When do the charges 2 and −3 bind the state (0,1,2)?

An electron in ℝ³ has H = −½Δ − 2/r_A + 3/r_B in atomic units, with A and B fixed R apart. In ξ = (r_A+r_B)/R and η = (r_B−r_A)/R, that state has axial angular momentum m = 2, no node in ξ and one node in η. We enclose the critical distance R* beyond which its energy E is negative.

Bounds are rounded outwards (lower ones down, upper ones up). Gaps and percentages come from the printed bounds, and the last table's shares are rounded down.

Far apart it is A's n = 4 parabolic state with n₁ = 0 and n₂ = 1, and E ≈ −1/8 + 3/R + 9/R², whose first two terms cancel at R = 24. By scaling, a level once bound stays so as R grows. At zero energy, 2r_Ar_B·H splits into X = −∂(ξ²−1)∂ + 4/(ξ²−1) + Rξ and Y = −∂(1−η²)∂ + 4/(1−η²) − 5Rη. The state is bound exactly when X's lowest eigenvalue α and Y's second β have α + β < 0.
Put κ² = 2R and x = κ(ξ−1). Expand in Laguerre functions, f = x e^(−x/2) Σ cₖLₖ⁽²⁾(x), whose squared norms go as the binomials C(k+2,2). X is the diagonal κ(2k+3) + κ²/2 + ¼, plus D†D with D = x d/dx + ½, minus 2κ/(x+2κ). D†D is a sum of squares, Σ ¼C(k+2,2)[k·cₖ₋₁ − (k+3)cₖ₊₁]². The last term is −1 plus more squares, since f²x/(x+2κ) is the minimum of (f−d)² + xd²/(2κ) over a second series d with coefficients dₖ. On series Σ (2l+1)uₗPₗ⁽²⁾(η) of associated Legendre functions, Y has the form Σ C(l+2,4)[(2l+1)(l²+l−5R)uₗ² + 5R(l+3)(uₗ−uₗ₊₁)²]. Dropping squares lowers every eigenvalue, setting coefficients to zero raises it, and the negative pivots of Gaussian elimination count a form's negative eigenvalues. Forms are shown rounded, but their pivots come from the exact ones.

Take κ = 6.8, so R = 23.12, and drop the squares that reach k ≥ 3 or l ≥ 13. X − 43 leaves a tail ≥ 40.5 and
−0.23c₀² + 40.11c₁² + 161.8c₂² + 0.25(3c₁)² + 0.75(c₀ − 4c₂)² + (c₀ − d₀)² + 3(c₁ − d₁)² + 6(c₂ − d₂)² + 0.2206(d₀ − d₁)² + 0.8824(d₁ − d₂)²,
with the pivots 1.22 (d₀), 0.701 (c₀), 4.02 (d₁), 43.1 (c₁), 6.68 (d₂), 161 (c₂), so α ≥ 43. Y + 43 leaves a tail ≥ 109 and this matrix:
l | diagonal | to l+1 | pivot
2 | 245 | −578 | 245
3 | 1925 | −3468 | 561
4 | 8505 | −12138 | −12919
5 | 28105 | −32368 | 39510
6 | 77350 | −72828 | 50833
7 | 187110 | −145656 | 82769
8 | 410550 | −267036 | 154227
9 | 833910 | −457776 | 371552
10 | 1590435 | −743886 | 1.03×10⁶
11 | 2877875 | −1157156 | 2.34×10⁶
12 | 3244241 | – | 2.67×10⁶
With one negative pivot, β ≥ −43, so R* ≥ 23.12.

Take κ = 7, so R = 24.5, and zero the coefficients with k ≥ 3 or l ≥ 13. X − 46 leaves the form
−1.25c₀² + 38.25c₁² + 160.5c₂² + 0.25(3c₁)² + 0.75(c₀ − 4c₂)² + 1.5(2c₁)² + 2.5(3c₂)² + (c₀ − d₀)² + 3(c₁ − d₁)² + 6(c₂ − d₂)² + 0.2143(d₀ − d₁)² + 0.8571(d₁ − d₂)² + 2.143d₂²,
with the pivots 1.21 (d₀), −0.324 (c₀), 4.13 (d₁), 47.3 (c₁), 8.81 (d₂), 225 (c₂), so α < 46. Y + 46 leaves this matrix:
l | diagonal | to l+1 | pivot
2 | 260 | −612.5 | 260
3 | 2030 | −3675 | 587
4 | 8910 | −12863 | −14094
5 | 29260 | −34300 | 40998
6 | 80080 | −77175 | 51384
7 | 192780 | −154350 | 76869
8 | 421260 | −282975 | 111330
9 | 852720 | −485100 | 133464
10 | 1621620 | −788288 | −141568
11 | 2927210 | −1226225 | 7.32×10⁶
12 | 5055050 | – | 4.85×10⁶
With 2 negative pivots, β < −46, so R* < 24.5.

With R tuned, longer cuts close in on R*:
Laguerre terms | Legendre terms | R* ≥ | R* < | gap/R* | time
2 | 3 | 10.8 | none | – | 5 ms
2 | 5 | 18.3 | 45.0 | 110% | 6 ms
2 | 7 | 20.4 | 25.7 | 22% | 6 ms
2 | 9 | 23.58 | 24.31 | 3.0% | 6 ms
3 | 11 | 24.2175 | 24.2255 | 0.033% | 9 ms
4 | 13 | 24.2217 | 24.2248 | 0.013% | 10 ms
6 | 13 | 24.224481 | 24.224536 | 0.00023% | 10 ms
9 | 15 | 24.2245289 | 24.2245291 | 8.3×10⁻⁷% | 20 ms
The estimate 24 was 0.93% too small.

Past 24.2, separation at E < 0 encloses the energy:
R | E | share of −1/8, at least | large-R series
27 | [−0.0110, −0.0109] | 8.7% | −0.00154
31 | [−0.0246, −0.0245] | 19% | −0.0189
39 | [−0.0446, −0.0445] | 35% | −0.0422
48 | [−0.0598, −0.0597] | 47% | −0.0586
73 | [−0.0825, −0.0824] | 65% | −0.0822
120 | [−0.0995, −0.0994] | 79% | −0.0994